Magnetization curves of an Ising model on the NbO net, with J₁, J₂, J₃ and J₄

The infinite NbO net consists of the integer points (x, y, z) with one or two odd coordinates, with metric R² = x² + y² + z². Each site has a spin σ = ±1, and H = Σ J σᵢσⱼ, counting each pair once, with couplings labelled by symmetry class.

class | R² | example | pairs per site
1 | 1 | (1,0,0) to (1,1,0) | 2
2 | 2 | (1,0,0) to (0,1,0) | 4
3 | 3 | (1,1,0) to (0,0,1) | 4
4 | 4 | (0,1,0) to (2,1,0), a site at its midpoint | 2

Bound the least energy per site E₀ at each magnetization M from 0 to 1, for (J₁, J₂, J₃, J₄) = (4, 2, −1, 1), (10, 4, 1, −2), (20, 4, 5, −1) and (4, 3, 2, −1).

With spatial averages M = ⟨σ⟩ and C = ⟨σᵢσⱼ⟩, the energy per site is E = 2J₁C₁ + 4J₂C₂ + 4J₃C₃ + 2J₄C₄. An inequality that holds in every state of a small cluster can be averaged over all the cluster's symmetry images. That makes it a linear constraint on these moments in any configuration, periodic or not. Below, a, b, c, … are the values on a cluster's sites, in order, and brackets give the classes of their pairs. Coexisting domains of two structures attain the chord between their points (M, E). Kanamori's method proves a chord to be E₀ by writing E minus the chord as a sum of nonnegative terms.

For (4, 2, −1, 1), E = 8C₁ + 8C₂ − 4C₃ + 2C₄. A search of periodic cells suggests these structures, with moments (M, C₁, C₂, C₃, C₄):
I: σ = +1 only where x + y ≡ 0 mod 2 (3-site cell); (−1/3, −1/3, −1/3, 1, 1); E = −22/3
II: σ = −1 only where x + y ≡ 0 mod 2 (3-site cell); (1/3, −1/3, −1/3, 1, 1); E = −22/3
III: σ = +1 everywhere; (1, 1, 1, 1, 1); E = 14

On the triangle a (0,1,0), b (2,1,0), c (1,0,1) [ac, bc in class 3; ab in 4], ⟨(a+b−c)²⟩ = 3 − 4C₃ + 2C₄ ≥ 1, as the sum is odd, so L₁ = 1 − 2C₃ + C₄ ≥ 0.
On the equilateral triangle a (1,0,0), b (0,1,0), c (0,0,1) [all pairs in class 2], (a+b+c)² ≥ 1 gives L₂ = 1 + 3C₂ ≥ 0.
On (1,0,0), (0,1,0), (1,1,0) [ac, bc in 1; ab in 2], (a+b+c)² ≥ 1 gives L₃ = 1 + 2C₁ + C₂ ≥ 0.
Chord I–II is exact, as E + 22/3 = 2L₁ + (4/3)L₂ + 4L₃ ≥ 0.
On (1,0,0), (0,1,0) [in class 2], L₄ = ⟨(1−a)(1−b)⟩ = 1 − 2M + C₂ ≥ 0.
On (1,0,0), (1,1,0) [in class 1], L₅ = ⟨(1−a)(1−b)⟩ = 1 − 2M + C₁ ≥ 0.
Chord II–III is exact, as E − (32M − 18) = 2L₁ + 8L₄ + 8L₅ ≥ 0.

So in a field, with energy E − hM, M = 1/3 for 0 < h < 32 and M = 1 for h > 32. A linear program at fixed M also bounds E₀, starting from the range that the one-site moment leaves each term alone (Fréchet's inequalities). The table gives its bound at the M of II as larger clusters are admitted, and the gap there, relative to the 80/9 by which II beats a random arrangement with the same M, which has E = 14/9.

M | 1/3 | gap
each term alone (Fréchet) | −10 | 30%
plus L on ≤ 3 sites | −22/3 | 0

For (10, 4, 1, −2), E = 20C₁ + 16C₂ + 4C₃ − 4C₄. The candidates are:
IV: σ = −1 only at (1,0,0), (0,0,1), (0,1,1), with periods (2,0,0), (0,2,0), (0,0,2) (6-site cell); (0, −1/3, −1/3, 1/3, 1); E = −44/3
II: M = 1/3, E = −12
V: σ = −1 only at (0,0,1), with periods (2,0,0), (0,2,0), (0,0,2) (6-site cell); (2/3, 1/3, 1/3, 1/3, 1); E = 28/3
III: M = 1, E = 36

On the octahedron a (1,0,0), b (0,1,0), c (1,1,0), d (0,0,1), e (1,0,1), f (0,1,1) [ac, ae, bc, bf, de, df in 1; ab, ad, bd, ce, cf, ef in 2; af, be, cd in 3], ⟨(a+b+c+d+e+f−1)²⟩ = 7 − 12M + 12C₁ + 12C₂ + 6C₃ ≥ 1, so L₆ = 1 − 2M + 2C₁ + 2C₂ + C₃ ≥ 0.
Chord IV–II is exact, as E − (8M − 44/3) = (2/3)L₂ + 6L₃ + 4L₆ + 4(1 − C₄) ≥ 0.
On the sites of L₆, ⟨(a+b+c+d+e+f−3)²⟩ = 15 − 36M + 12C₁ + 12C₂ + 6C₃ ≥ 1, so L₇ = 7 − 18M + 6C₁ + 6C₂ + 3C₃ ≥ 0.
Chord II–V is exact, as E − (64M − 100/3) = 8L₄ + 12L₅ + (4/3)L₇ + 4(1 − C₄) ≥ 0.
On (1,1,0), (0,0,1) [in class 3], L₈ = ⟨(1−a)(1−b)⟩ = 1 − 2M + C₃ ≥ 0.
Chord V–III is exact, as E − (80M − 44) = 16L₄ + 20L₅ + 4L₈ + 4(1 − C₄) ≥ 0.
So M = 0 for 0 < h < 8, M = 1/3 for 8 < h < 64, M = 2/3 for 64 < h < 80 and M = 1 for h > 80.

For (20, 4, 5, −1), E = 40C₁ + 16C₂ + 20C₃ − 2C₄. The candidates are:
VI: σ = −1 only where x + y + z ≡ 0 mod 2 (6-site cell); (0, −1, 1, −1, 1); E = −46
VII: σ = −1 only at (1,0,0), (0,1,0), with periods (2,0,0), (0,2,0), (0,0,2) (6-site cell); (1/3, −1/3, 1/3, −1/3, 1); E = −50/3
V: M = 2/3, E = 70/3
III: M = 1, E = 74

Chord VI–VII is exact, as E − (88M − 46) = 24L₅ + 8L₆ + 12L₈ + 2(1 − C₄) ≥ 0.
Chord VII–V is exact, as E − (120M − 170/3) = 24L₅ + (8/3)L₇ + 12L₈ + 2(1 − C₄) ≥ 0.
Chord V–III is exact, as E − (152M − 78) = 16L₄ + 40L₅ + 20L₈ + 2(1 − C₄) ≥ 0.
So M = 0 for 0 < h < 88, M = 1/3 for 88 < h < 120, M = 2/3 for 120 < h < 152 and M = 1 for h > 152.

For (4, 3, 2, −1), E = 8C₁ + 12C₂ + 8C₃ − 2C₄. The candidates are:
VIII: σ = −1 only where y ≡ 0 mod 2 (6-site cell); (0, 1/3, −1/3, −1, 1); E = −34/3
IX: σ = −1 only at (0,1,0), (0,1,1), with periods (2,0,0), (0,2,0), (0,0,2) (6-site cell); (1/3, 1/3, −1/3, −1/3, 1); E = −6
V: M = 2/3, E = 22/3
III: M = 1, E = 26

Chord VIII–IX is exact, as E − (16M − 34/3) = (4/3)L₂ + 4L₆ + 4L₈ + 2(1 − C₄) ≥ 0.
Chord IX–V is exact, as E − (40M − 58/3) = 4L₄ + (4/3)L₇ + 4L₈ + 2(1 − C₄) ≥ 0.
Chord V–III is exact, as E − (56M − 30) = 12L₄ + 8L₅ + 8L₈ + 2(1 − C₄) ≥ 0.
So M = 0 for 0 < h < 16, M = 1/3 for 16 < h < 40, M = 2/3 for 40 < h < 56 and M = 1 for h > 56. At M = 0 the linear program's bound, with Fréchet's inequalities always kept, drops from −34/3 to −14 without L₂ and −50/3 without L₆. No other single L matters there.

The searches whose results were kept took 0.01 s, with candidate clusters and inequalities already listed.